Order of two Bloch levels at Γ in a hexagonal lattice with space group P312

A particle in the infinite continuum has H = −∇² + V, with

V = 0.1 C₁ + 0.1 C₂ + 0.05 C₃
C₁ = cos z
C₂ = [sin x − sin y − sin(x − y)] cos z
C₃ = cos(2x − y + z) + cos(x − 2y − z) + cos(x + y − z)

The coordinates are the phases bᵢ·r of the cell's reciprocal basis, so ∇² = ∂x² + ∂x∂y + ∂y² + 0.5∂z², with energies in units of ħ²b₁²/2m. Reciprocal vectors G = (h, j, l) have integer entries, and |G|² = h² + hj + j² + 0.5l².

At Bloch vector k = (0, 0, 0), sector A is even under (x, y, z) → (−x + y, −x, z), and odd under (x, x − y, −z). Sector B is even under (−x + y, −x, z) and (−y, −x, −z). Bound their lowest levels, E_A and E_B, and Δ = E_B − E_A.

Bounds and percentage ranges are rounded outwards (lower limits down, upper ones up). Percentages, and bounds on Δ for this V, come from the printed numbers.

Term by term V ≥ −(0.1×1 + 0.1×3 + 0.05×3) = −0.55, and subdividing the cell proves V ≥ v = −0.51.

Sector A has symmetrized waves of kinetic energy 0.5, 1.5, 1.5, …, of which ten are needed.

function | kinetic energy t | mean square
f₁ = sin z | 0.5 | 1/2
f₂ = [sin x − sin y − sin(x − y)] sin z | 1.5 | 3/4
f₃ = sin 2z | 2 | 1/2
f₄ = sin(2x − y) − sin(x − 2y) − sin(x + y) | 3 | 3/2
f₅ = [sin x − sin y − sin(x − y)] sin 2z | 3 | 3/4
f₆ = sin(2x − y − z) − sin(x − 2y + z) − sin(x + y + z) | 3.5 | 3/2
f₇ = sin 3z | 4.5 | 1/2
f₈ = sin(2x − y + 2z) − sin(x − 2y − 2z) − sin(x + y − 2z) | 5 | 3/2
f₉ = [sin x − sin y − sin(x − y)] sin 3z | 5.5 | 3/4
f₁₀ = sin(2x − y + 3z) − sin(x − 2y − 3z) − sin(x + y − 3z) | 7.5 | 3/2

C₁f₁ = (1/2) f₃
C₂f₁ = (1/2) f₅
C₃f₁ = −(1/2) f₄ + (1/2) f₈
Vf₁ = 0.05 f₃ − 0.025 f₄ + 0.05 f₅ + 0.025 f₈
C₁f₃ = (1/2) f₁ + (1/2) f₇
C₂f₃ = (1/2) f₂ + (1/2) f₉
C₃f₃ = −(1/2) f₆ + (1/2) f₁₀
Vf₃ = 0.05 f₁ + 0.05 f₂ − 0.025 f₆ + 0.05 f₇ + 0.05 f₉ + 0.025 f₁₀

So f₁ has energy θ = 0.5, and squared couplings (after normalization) w₃ = 0.05² = 0.0025, w₄ = 0.025²×3 = 0.001875, w₅ = 0.05²×(3/2) = 0.00375 and w₈ = 0.025²×3 = 0.001875. Orthogonal to f₁ and f₃, H ≥ t + v ≥ 1.5 − 0.51 = 0.99. So E = 0.495 is a lower bound if the Schur complement of H − E on f₁ and f₃ is nonnegative. Each other function lowers that by at most the product of its couplings over t + v − E, which leaves 1/2 × [[a, b], [b, c]], with
a = 0.005 − 0.005625/1.995 − 0.001875/3.995 ≥ 0.00171
c = 1.505 − 0.00375/0.495 − 0.001875/2.495 − 0.0025/3.495 − 0.00375/4.495 − 0.001875/6.495 ≥ 1.49483
b = 0.05
As a > 0 and ac ≥ b², E_A ≥ 0.495. From above, f₁ + u f₃ has energy (0.5 + 0.1 u + 2 u²)/(1 + u²), and u = −0.033 gives E_A ≤ 0.4984.

Sector B starts at t = 0, 0.5, 1, …, of which nine are needed.

function | t | mean square
g₁ = 1 | 0 | 1
g₂ = cos z | 0.5 | 1/2
g₃ = sin x − sin y − sin(x − y) | 1 | 3/2
g₄ = [sin x − sin y − sin(x − y)] cos z | 1.5 | 3/4
g₅ = cos 2z | 2 | 1/2
g₆ = cos(2x − y) + cos(x − 2y) + cos(x + y) | 3 | 3/2
g₇ = [sin x − sin y − sin(x − y)] cos 2z | 3 | 3/4
g₈ = cos(2x − y + z) + cos(x − 2y − z) + cos(x + y − z) | 3.5 | 3/2
g₉ = cos(2x − y + 2z) + cos(x − 2y − 2z) + cos(x + y − 2z) | 5 | 3/2

C₁g₁ = g₂
C₂g₁ = g₄
C₃g₁ = g₈
Vg₁ = 0.1 g₂ + 0.1 g₄ + 0.05 g₈
C₁g₂ = (1/2) g₁ + (1/2) g₅
C₂g₂ = (1/2) g₃ + (1/2) g₇
C₃g₂ = (1/2) g₆ + (1/2) g₉
Vg₂ = 0.05 g₁ + 0.05 g₃ + 0.05 g₅ + 0.025 g₆ + 0.05 g₇ + 0.025 g₉

Here θ = 0, and w₂ = 0.1²/2 = 0.005, w₄ = 0.1²×(3/4) = 0.0075 and w₈ = 0.05²×(3/2) = 0.00375. Keeping g₁ and g₂, with E = −0.0187 below 1 − 0.51:
a = 0.0187 − 0.0075/1.0087 − 0.00375/3.0087 ≥ 0.01001
c = 0.25935 − 0.00375/0.5087 − 0.00125/1.5087 − 0.0028125/2.5087 − 0.0009375/4.5087 ≥ 0.24982
b = 0.05
As a > 0 and ac ≥ b², E_B ≥ −0.0187. From above, g₁ + u g₂ has energy (0.1 u + 0.25 u²)/(1 + 0.5 u²), and u = −0.2 gives E_B ≤ −0.0098.

So far −0.5171 ≤ Δ ≤ −0.5048, which already puts B lower. Now let P project on a sector's n functions of least kinetic energy, listed above or not. Ritz's upper bound ignores the rest. Schur's lower bound keeps the couplings to them, but lowers V to −0.51 among them. Aronszajn's lowers W = V + 0.51 ≥ 0 to WP(PWP)⁻¹PW, and also bounds the second level, which Temple's inequality needs.

sector | n | Ritz (upper) | Schur | Aronszajn | Temple | (upper − best lower)/splitting | time
A | 1 | 0.5000 | 0.4942 | 0.4942 | 0.4795 | 1.1% | 4 ms
A | 3 | 0.5000 | 0.4941 | 0.4942 | 0.4893 | 1.1% | 4 ms
A | 7 | 0.49608 | 0.49559 | 0.49559 | 0.49412 | 0.096% | 4 ms
A | 16 | 0.4956479 | 0.4956457 | 0.4956457 | 0.4956329 | 0.00043% | 5 ms
B | 1 | 0.000 | −0.080 | −0.074 | −0.251 | 14% | 4 ms
B | 4 | −0.0099 | −0.0190 | −0.0185 | −0.0331 | 1.7% | 4 ms
B | 10 | −0.0151 | −0.0165 | −0.0165 | −0.0229 | 0.27% | 4 ms
B | 23 | −0.0162602 | −0.0162618 | −0.0162618 | −0.0162827 | 0.00031% | 5 ms

Hence −0.5119097 ≤ Δ ≤ −0.5119059, and B is lower. Among all the levels at this k (uncertified), E_A is band 3 and E_B is band 1.

First-order perturbation theory gives Δ = −0.5. Second order gives 0.5 − 0.0025/1.5 − 0.005625/2.5 − 0.001875/4.5 ≈ 0.49566667 for A, which is provably too high, by 0.0036% to 0.0041% of |Δ|. For B it gives 0 − 0.005/0.5 − 0.0075/1.5 − 0.00375/3.5 ≈ −0.01607143, which is provably too high, by about 0.037% of |Δ|.

With λV in place of V, the two unrounded second-order sums predict Δ ≈ −0.5 − 0.01174 λ².

λ | predicted | certified Δ
−1 | −0.512 | [−0.512, −0.511]
0.25 | −0.501 | [−0.501, −0.500]
0.5 | −0.503 | [−0.503, −0.502]
1 | −0.512 | [−0.512, −0.511]
2 | −0.547 | [−0.550, −0.549]
4 | −0.688 | [−0.721, −0.720]